A moment bootstrap for the ionic t–V model on a chain with triangles, four-rings and four sites per cell at n = 1/2

Spinless fermions move on an infinite one-dimensional lattice with sites A, B, C and D in each cell. Each cell's bonds, with the far end's cell offset in brackets, are of four types:
  α: A–C, B–C
  β: A–D, B–D
  γ: C–D
  δ: A–D(1), D–B(1)
Coordination numbers are 3 for A, B and C, and 5 for D.

  H = Σ_bonds [−t T_ij + V q_i q_j] + Σ_sites ε q_i,

with T_ij = c†_i c_j + h.c. and q_i = n_i − ½. Here t = 1 and V = 2; ε = 0.25 on A and B; ε = −0.25 on C and D. There are n = 1/2 fermions per site, or 2 per cell, and e is the ground-state energy per site. Which families of operators raise the lower bound on e most?

Bounds on e are rounded outwards (lower ones down, upper ones up), and a tiny safety margin can shift even round values. Gaps and percentages come from the rounded bounds.

For any operators O_a, the matrix ⟨O_a† O_b⟩ is positive semidefinite. The expectation values (moments) of a ground state averaged over the symmetries of H obey this. So the least energy of all symmetric moments that do, and that have the given density, is a lower bound, which a sum of squares certifies. Sites are named by position, so B1 is site B of cell 1. The equations of motion
  [c(A0), H] = 0.25 c(A0) − [c(C0) + c(D0) + c(D1)] + 2 [q(C0) + q(D0) + q(D1)] c(A0),
  [c(C0), H] = −[c(A0) + c(B0) + c(D0)] − 0.25 c(C0) + 2 [q(A0) + q(B0) + q(D0)] c(C0),
  [c(D1), H] = −[c(A0) + c(A1) + c(B1) + c(C1) + c(B2)] − 0.25 c(D1) + 2 [q(A0) + q(A1) + q(B1) + q(C1) + q(B2)] c(D1)
suggest which O to try.

Positive density matrices on single bonds, kept throughout, give e ≥ −2.6251. At that optimum the amplitudes g = ⟨c†_i c_j⟩ around site D have Σg² = 5 × 0.500² ≈ 1.250, above Pauli's limit ⟨n⟩(1 − ⟨n⟩) = 0.500 × 0.500 ≈ 0.250. Operators are taken from windows: those of radius 0 to 4, counted in bonds, around the site A0 hold 1, 4, 10, 14 and 18 sites. Taking as O every c_i and c†_i in the largest window gives −1.6468. With windows of radius 0, 1, 2, 3 and 4 this bound is −2.6251, −1.8185, −1.6662, −1.6535 and −1.6468.

Upper bounds come from trial states. Uncorrelated sites, filled at random so as to minimize just the on-site terms, have energy −0.75. A Hartree–Fock state with about equal densities on equivalent sites gives e ≤ −1.0508. A matrix-product state of bond dimension 16 gives e ≤ −1.0568. A gap is the distance from a lower bound to −1.0568, relative to the energy −0.75 + 1.0568 = 0.3068 gained over the uncorrelated sites.

Each round now tries every remaining family and keeps the best. One-site operators fill the window of radius 3, and the others that of radius 2, which has 14 bonds. Here a pair i, j is a bond; a triple i, j, k is any three connected sites; l is two bonds from i. Adjoints are included. The 6-site ρ is the density matrix of the sites A0 C0 D0 B1 C1 D1. A ground state also has ⟨[H, O]⟩ = 0, which is tried for number-conserving O of low degree whose equation needs no new moments. Trials above a size limit were skipped. Each entry is the rise of the rounded lower bound, in percent of the distance 0.5900 from −1.6468 to the upper bound, and 0 stands for anything under 0.05.
family | new moments at first | round 1 | round 2 | round 3
{n_i, c†_i c_j} | 145 | 84.9 | 0.7 | 0
c_i c_j | 40 | 48.0 | 0 | 0
q_i c_j | 255 | 92.7 | kept | kept
q_i q_j | 35 | 47.8 | 0 | 0
c†_i c_j c_k | 1010 | 0 | not tried | not tried
c†_i c_l | 119 | 0 | 0 | 0
q_i c_l | 374 | 16.9 | 3.4 | kept
6-site ρ | 251 | 84.6 | 1.8 | 0.3
⟨[H, O]⟩ = 0 | 0 | no equations | 0.2 | 0.1
Most of what {n_i, c†_i c_j} offered in round 1 is also supplied by q_i c_j. Most of what 6-site ρ offered in round 1 is also supplied by q_i c_j.

In the ladder each row adds to those above it. The last columns are some uncertified means at one optimum. Sums and limits use their unrounded values.
added | moments | largest matrix | seconds for this solve alone | lower bound | gap | T_ij on α | T_ij on β | T_ij on γ | q_i q_j on γ | T_ij on δ | Σg² | Pauli's limit
bonds only | 11 | 2 | <0.1 | −2.6251 | 511% | 1.000 | 1.000 | 1.000 | −0.250 | 1.000 | 1.250 | 0.250
c_i | 46 | 18 | <0.1 | −1.6468 | 192% | 0.563 | 0.280 | 0.349 | −0.250 | 0.527 | 0.208 | 0.250
q_i c_j | 301 | 46 | 0.1 | −1.0996 | 14% | 0.530 | 0.222 | 0.148 | 0.058 | 0.458 | 0.135 | 0.222
q_i c_l | 803 | 82 | 0.8 | −1.0797 | 7.5% | 0.512 | 0.207 | 0.081 | 0.083 | 0.442 | 0.121 | 0.198
6-site ρ | 961 | 82 | 1 | −1.0777 | 6.8% | 0.515 | 0.205 | 0.084 | 0.081 | 0.449 | 0.124 | 0.199

From the bound −1.0777 after round 3, leaving out c_i costs 0.0679; q_i c_j costs 0.0318; q_i c_l costs 0.0112; 6-site ρ costs 0.0020.

The gap 0.0209 of the best bound splits among the terms of H by the difference of their uncertified means:
term | coefficient per site | mean in the bound | in the best trial state | part of the gap
q_i on A and B | 0.125 | −0.2114 | −0.3523 | −0.0176
q_i on C | −0.0625 | 0.1972 | 0.3405 | −0.0090
q_i on D | −0.0625 | 0.2256 | 0.3641 | −0.0087
T_ij on α bonds | −0.5 | 0.5152 | 0.4684 | 0.0234
q_i q_j on α bonds | 1 | −0.1709 | −0.1828 | −0.0119
T_ij on β bonds | −0.5 | 0.2055 | 0.2001 | 0.0027
q_i q_j on β bonds | 1 | −0.1212 | −0.1469 | −0.0257
T_ij on γ bonds | −0.25 | 0.0838 | −0.0354 | 0.0298
q_i q_j on γ bonds | 0.5 | 0.0806 | 0.1257 | 0.0226
T_ij on δ bonds | −0.5 | 0.4489 | 0.4012 | 0.0239
q_i q_j on δ bonds | 1 | −0.1673 | −0.1760 | −0.0087
These approximate parts add up to 0.0208.

Result: −1.0777 ≤ e ≤ −1.0568, a gap of 6.8%. The best mean-field energy found, −1.0508, is too high by 0.0060 to 0.0269.